A correlation in the repulsive lattice gas on a two-dimensional net with coordination 6

The infinite net has sites A, B and C in each cell (x,y). The bonds are A–A(0,1), A–B, A–B(1,0), A–C, A–C(0,−1), B–B(0,1), B–C, B–C(−1,0), C–C(0,1) and their translates, where a bare letter means cell 0. Each site holds n = 0 or 1 particles. The Boltzmann weight has a factor (1/2)^(nᵢnⱼ) for each bond and 3^nᵢ for each site. Bound ⟨nᵢnⱼ⟩ on sites A and A(0,1), averaged over the lattice's symmetries, in any periodic Gibbs state.

Bounds are rounded outwards (lower ones down, upper ones up), and the gaps between them come from the printed numbers.

Averaging over lattice symmetries keeps a state Gibbs. In a Gibbs state any finite set of free sites has Boltzmann probabilities given its boundary (the Dobrushin–Lanford–Ruelle equations), but the boundary's distribution is unknown. So any quantity's average lies between its least and greatest conditional mean, and terms that average to zero by symmetry may be added to it first. The tables give these conditional means, with one boundary state for each distinct row of means, and in each ⟨X⟩ is the wanted average.

Let site 0 = A be free, with the boundary 1 = A(0,1), 2 = A(0,−1), 3 = B, 4 = B(1,0), 5 = C, 6 = C(0,−1). Take X = n₀n₁, Y = (n₀n₂ + n₅n₆)/2, V = n₀ and W = n₁. By symmetry ⟨X⟩ = ⟨Y⟩ and ⟨V⟩ = ⟨W⟩.
boundary | odds 0:1 | X | Y | V | W | X − (1/10)(X − Y) + (1/14)(V − W) | X − (1/3)(X − Y) + (2/7)(V − W)
000000 | 1:3 | 0 | 0 | 3/4 | 0 | 0.054 | 0.214
000001 | 2:3 | 0 | 0 | 3/5 | 0 | 0.043 | 0.171
000011 | 4:3 | 0 | 1/2 | 3/7 | 0 | 0.081 | 0.289
000101 | 4:3 | 0 | 0 | 3/7 | 0 | 0.031 | 0.122
000111 | 8:3 | 0 | 1/2 | 3/11 | 0 | 0.069 | 0.245
001101 | 8:3 | 0 | 0 | 3/11 | 0 | 0.019 | 0.078
001111 | 16:3 | 0 | 1/2 | 3/19 | 0 | 0.061 | 0.212
010000 | 2:3 | 0 | 3/10 | 3/5 | 0 | 0.073 | 0.271
010001 | 4:3 | 0 | 3/14 | 3/7 | 0 | 0.052 | 0.194
010011 | 8:3 | 0 | 7/11 | 3/11 | 0 | 0.083 | 67/231
010101 | 8:3 | 0 | 3/22 | 3/11 | 0 | 0.033 | 0.123
010111 | 16:3 | 0 | 11/19 | 3/19 | 0 | 0.069 | 0.238
011101 | 16:3 | 0 | 3/38 | 3/19 | 0 | 0.019 | 0.071
011111 | 32:3 | 0 | 19/35 | 3/35 | 0 | 0.060 | 0.205
100000 | 2:3 | 3/5 | 0 | 3/5 | 1 | 0.511 | 0.286
100001 | 4:3 | 3/7 | 0 | 3/7 | 1 | 0.345 | 0.122
100011 | 8:3 | 3/11 | 1/2 | 3/11 | 1 | 0.244 | 0.141
100101 | 8:3 | 3/11 | 0 | 3/11 | 1 | 0.194 | −0.026
100111 | 16:3 | 3/19 | 1/2 | 3/19 | 1 | 0.132 | 0.031
101101 | 16:3 | 3/19 | 0 | 3/19 | 1 | 0.082 | −0.135
101111 | 32:3 | 3/35 | 1/2 | 3/35 | 1 | 0.062 | −0.037
110000 | 4:3 | 3/7 | 3/14 | 3/7 | 1 | 0.366 | 0.194
110001 | 8:3 | 3/11 | 3/22 | 3/11 | 1 | 0.207 | 0.019
110011 | 16:3 | 3/19 | 11/19 | 3/19 | 1 | 0.140 | 0.058
110101 | 16:3 | 3/19 | 3/38 | 3/19 | 1 | 0.090 | −0.109
110111 | 32:3 | 3/35 | 19/35 | 3/35 | 1 | 0.066 | −0.023
111101 | 32:3 | 3/35 | 3/70 | 3/35 | 1 | 79/4900 | −0.190
111111 | 64:3 | 3/67 | 35/67 | 3/67 | 1 | 0.024 | −0.069
X − (1/10)(X − Y) + (1/14)(V − W) is least at 111101, so ⟨X⟩ ≥ 79/4900. X − (1/3)(X − Y) + (2/7)(V − W) is greatest at 010011, so ⟨X⟩ ≤ 67/231.

Let sites 0 = A and 1 = C be free, with the boundary 2 = A(0,1), 3 = A(0,−1), 4 = B, 5 = B(1,0), 6 = C(0,−1), 7 = C(0,1). Take X = (n₀n₂ + n₁n₆)/2, Y = (n₀ + n₁)/2, V = (n₂ + n₆)/2 and W = (n₀n₃ + n₁n₇)/2. By symmetry ⟨Y⟩ = ⟨V⟩ and ⟨X⟩ = ⟨W⟩.
boundary | odds 00:01:10:11 | X | Y | V | W | X + (1/16)(Y − V) − (1/28)(X − W) | X + (2/17)(Y − V) − (1/3)(X − W)
000000 | 2:6:6:9 | 0 | 15/23 | 0 | 0 | 0.041 | 0.077
000001 | 4:6:12:9 | 0 | 18/31 | 0 | 15/62 | 0.045 | 0.149
000010 | 8:12:12:9 | 21/82 | 21/41 | 1/2 | 0 | 0.248 | 0.172
000011 | 16:12:24:9 | 21/122 | 27/61 | 1/2 | 21/122 | 0.169 | 0.165
000100 | 8:12:12:9 | 0 | 21/41 | 0 | 0 | 0.032 | 0.060
000101 | 16:12:24:9 | 0 | 27/61 | 0 | 21/122 | 0.034 | 0.109
000110 | 32:24:24:9 | 33/178 | 33/89 | 1/2 | 0 | 0.171 | 0.108
000111 | 64:24:48:9 | 33/290 | 9/29 | 1/2 | 33/290 | 0.102 | 0.091
001100 | 32:24:24:9 | 0 | 33/89 | 0 | 0 | 33/1424 | 0.044
001101 | 64:24:48:9 | 0 | 9/29 | 0 | 33/290 | 0.0235 | 0.074
001110 | 128:48:48:9 | 57/466 | 57/233 | 1/2 | 0 | 0.102 | 0.052
001111 | 256:48:96:9 | 57/818 | 81/409 | 1/2 | 57/818 | 0.051 | 0.034
010001 | 8:12:12:9 | 0 | 21/41 | 0 | 21/41 | 0.050 | 0.231
010010 | 16:24:12:9 | 33/122 | 27/61 | 1/2 | 21/122 | 0.263 | 0.231
010011 | 32:24:24:9 | 33/178 | 33/89 | 1/2 | 33/89 | 0.184 | 351/1513
010101 | 32:24:24:9 | 0 | 33/89 | 0 | 33/89 | 0.036 | 0.167
010110 | 64:48:24:9 | 57/290 | 9/29 | 1/2 | 33/290 | 0.182 | 0.147
010111 | 128:48:48:9 | 57/466 | 57/233 | 1/2 | 57/233 | 0.111 | 0.133
011101 | 128:48:48:9 | 0 | 57/233 | 0 | 57/233 | 0.024 | 0.110
011110 | 256:96:48:9 | 105/818 | 81/409 | 1/2 | 57/818 | 0.107 | 0.073
011111 | 512:96:96:9 | 0.0736 | 105/713 | 1/2 | 105/713 | 0.054 | 0.057
100010 | 32:24:24:9 | 33/89 | 33/89 | 1 | 0 | 0.318 | 0.173
100011 | 64:24:48:9 | 9/29 | 9/29 | 1 | 33/290 | 0.260 | 0.164
100110 | 128:48:48:9 | 57/233 | 57/233 | 1 | 0 | 0.189 | 0.074
100111 | 256:48:96:9 | 81/409 | 81/409 | 1 | 57/818 | 0.143 | 0.061
101110 | 512:96:96:9 | 105/713 | 105/713 | 1 | 0 | 0.089 | −0.002
101111 | 1024:96:192:9 | 0.1158 | 0.1158 | 1 | 0.0397 | 0.058 | −0.014
110011 | 128:48:48:9 | 57/233 | 57/233 | 1 | 57/233 | 0.197 | 0.156
110111 | 512:96:96:9 | 105/713 | 105/713 | 1 | 105/713 | 0.094 | 0.047
111111 | 2048:192:192:9 | 0.082 | 0.082 | 1 | 0.082 | 0.025 | −0.026
X + (1/16)(Y − V) − (1/28)(X − W) is least at 001100, so ⟨X⟩ ≥ 33/1424. X + (2/17)(Y − V) − (1/3)(X − W) is greatest at 010011, so ⟨X⟩ ≤ 351/1513.

Using every such identity gives a linear program for the boundary states' probabilities. Each row below adds one set of free sites, which replaces any that it contains. Gaps are relative to |⟨nᵢnⱼ⟩|, which is 0.113 at the last row's midpoint.
region added | unknowns | ⟨nᵢnⱼ⟩ ≥ | ⟨nᵢnⱼ⟩ ≤ | gap | time
each single site | 72 | 0.063 | 0.155 | 81% | 0.02 s
A, C | 54 | 0.063 | 0.154 | 81% | 0.01 s
C(0,−1), A | 142 | 0.078 | 0.144 | 58% | 0.03 s
A, A(0,1) | 462 | 0.096 | 0.130 | 30% | 0.3 s
A, C, A(0,1) | 184 | 0.096 | 0.130 | 30% | 0.05 s
A, A(0,1), C(0,1) | 504 | 0.097 | 0.129 | 28% | 0.5 s
A, C, A(0,1), C(0,1) | 112 | 0.097 | 0.129 | 28% | 0.02 s
A, C, A(0,1), C(0,1), A(0,2) | 600 | 0.101 | 0.122 | 19% | 0.8 s
A, C, A(0,1), C(0,1), A(0,2), C(0,2) | 336 | 0.101 | 0.122 | 19% | 0.2 s
A, C, A(0,1), B(0,1), C(0,1), A(0,2), C(0,2) | 1,056 | 0.107 | 0.119 | 11% | 5 s

In row 7, the range is [0.017, 0.255] from one region and its own symmetries alone, [0.081, 0.148] with identities between single sites and [0.095, 0.130] with those between pairs. With the weight (1/2)^(nᵢnⱼ) changed to w^(nᵢnⱼ), row 7 gives [0.011, 0.040] at w = 1/5, [0.036, 0.073] at w = 1/3, [0.200, 0.216] at w = 2/3 and [0.319, 0.325] at w = 4/5.